The order of the levels of the attractive Hellmann potential

In the continuum in three dimensions, H = −½∇² + V(r) in atomic units, with V(r) = −(1 + 4e^(−r))/r. A level's label starts with its number of radial nodes plus ℓ + 1. In what order do the lowest levels come, and how short a proof does each step have?

Bounds are rounded outwards (lower ones down, upper ones up), and each staircase's heights away from the curve that it bounds, sometimes with an extra margin. Gaps between levels come from the printed numbers.

At a fixed energy ε, w = √r times the radial function obeys w″ = Qw in the variable ln r, with Q = (ℓ + ½)² + 2r²(V − ε). By Sturm's theorem its zeros count the sector's levels below ε, and raising Q can only remove zeros. So a staircase above Q can prove that one level is below ε, and a staircase below Q that the next is above. The table lists consecutive levels from a validated integration, with the running number of states, not counting spin. It then gives the gap to the next level, between the middles of their intervals and relative to the lower one's binding energy, a separating ε, and the fewest steps found for the two staircases, with at most 60 each and round radii.

level | E between | states | gap | ε | steps
1s | −9.035 and −9.034 | 1 | 91% | −3 | 5 + 4
2s | −0.8286 and −0.8285 | 2 | 21% | −0.71 | 46 + 37
2p | −0.6531 and −0.6530 | 5 | 79% | −0.3 | 6 + 7
3s | −0.1401 and −0.1400 | 6 | 25% | −0.12 | 30 + 17
3p | −0.1050 and −0.1049 | 9 | 44% | −0.08 | 9 + 12
4s | −0.058894 and −0.058893 | 10 | 0.54% | – | none found
3d | −0.058574 and −0.058573 | 15 | 17% | −0.054 | 13 + 22
4p | −0.04859 and −0.04858 | 18 | 32% | −0.038 | 12 + 9
4d | −0.03287 and −0.03286 | 23 | – | – | –

Three of these pairs of staircases are written out below. On a step of height ±k², let a be k times its length in ln r. Then y = w′/w becomes k(y + k tanh a)/(k + y tanh a) for +k², and k(y − k tan a)/(k + y tan a) for −k². A finite first step starts w at y = k, and the last step adds a zero if it's entered with y < −k. A wall is an infinitely high step, which starts w at zero or ends the count. Each row gives the radius where a step ends, its height (proved in interval arithmetic), a, the new y and the zeros so far. The proof itself uses unrounded a and y.

For 2p < −0.3, Q = 2.25 − 2r + 0.6r² − 8r e^(−r), and a staircase above Q must give at least one zero:
r | height | a | y | zeros
0.33 | 2.26 | – | 1.503 | 0
0.65 | −0.24 | 0.3321 | 0.6483 | 0
2 | −1.51 | 1.381 | −1.535 | 0
2.95 | 0.34 | 0.2266 | −3.397 | 0
5.3 | 8.3 | 1.688 | 6.982 | 1
∞ | wall | – | – | 1

For 3s > −0.3, Q = 0.25 − 2r + 0.6r² − 8r e^(−r), and a staircase below Q must give at most two zeros:
r | height | a | y | zeros
0.017 | 0.08 | – | 0.2828 | 0
0.05 | −0.23 | 0.5174 | 0.007426 | 0
0.1 | −0.67 | 0.5674 | −0.5112 | 0
0.19 | −1.37 | 0.7513 | −2.710 | 0
2.85 | −4.18 | 5.537 | −0.3676 | 2
4.5 | −1.9 | 0.6296 | −1.702 | 2
∞ | 2.99 | – | k ≈ 1.729 | 2

For 3p < −0.08, Q = 2.25 − 2r + 0.16r² − 8r e^(−r), and a staircase above Q must give at least two zeros:
r | height | a | y | zeros
0.255 | 2.26 | – | 1.503 | 0
0.45 | 0.17 | 0.2342 | 0.8692 | 0
0.67 | −0.91 | 0.3797 | 0.3583 | 0
0.96 | −1.76 | 0.4771 | −0.2874 | 0
3.1 | −2.46 | 1.839 | 3.255 | 1
8 | −3.52 | 1.779 | −1.682 | 1
10.5 | −1.11 | 0.2865 | −3.760 | 1
15.5 | 9.7 | 1.213 | 103.2 | 2
∞ | wall | – | – | 2

For 4s > −0.08, Q = 0.25 − 2r + 0.16r² − 8r e^(−r), and a staircase below Q must give at most three zeros:
r | height | a | y | zeros
0.015 | 0.1 | – | 0.3162 | 0
0.038 | −0.12 | 0.3220 | 0.1538 | 0
0.072 | −0.43 | 0.4191 | −0.1252 | 0
0.12 | −0.84 | 0.4682 | −0.6324 | 0
0.205 | −1.49 | 0.6537 | −2.599 | 0
0.77 | −4.05 | 2.663 | −0.9315 | 1
3.1 | −5.53 | 3.275 | −1.318 | 2
9.7 | −6.11 | 2.820 | −0.4190 | 3
12 | −4.11 | 0.4314 | −1.494 | 3
15.5 | −0.72 | 0.2172 | −2.750 | 3
41 | 7.68 | 2.696 | −0.2283 | 3
∞ | 187.2 | – | k ≈ 13.68 | 3

For 4p < −0.038, Q = 2.25 − 2r + 0.076r² − 8r e^(−r), and a staircase above Q must give at least three zeros:
r | height | a | y | zeros
0.25 | 2.3 | – | 1.517 | 0
0.47 | 0.2 | 0.2823 | 0.8483 | 0
0.68 | −1 | 0.3694 | 0.3472 | 0
1 | −1.8 | 0.5174 | −0.3629 | 0
3.2 | −2.6 | 1.876 | 2.777 | 1
4.9 | −4.4 | 0.8938 | 0.06304 | 1
9.8 | −6 | 1.698 | 24.09 | 2
16.5 | −10 | 1.647 | −0.6648 | 2
20.5 | −6.8 | 0.5660 | −2.770 | 2
25.5 | 0.7 | 0.1826 | −6.516 | 2
37 | 32.3 | 2.116 | 8.760 | 3
∞ | wall | – | – | 3

For 4d > −0.038, Q = 6.25 − 2r + 0.076r² − 8r e^(−r), and a staircase below Q must give at most one zero:
r | height | a | y | zeros
1.85 | 0.48 | – | 0.6928 | 0
3.1 | −0.34 | 0.3010 | 0.3739 | 0
4.2 | −1.32 | 0.3489 | −0.03940 | 0
5.4 | −2.53 | 0.3997 | −0.7189 | 0
7.1 | −4.17 | 0.5589 | −2.560 | 0
19.5 | −6.91 | 2.656 | −0.7739 | 1
24 | −3.86 | 0.4079 | −1.956 | 1
30 | 2.02 | 0.3171 | −2.631 | 1
∞ | 14.64 | – | k ≈ 3.826 | 1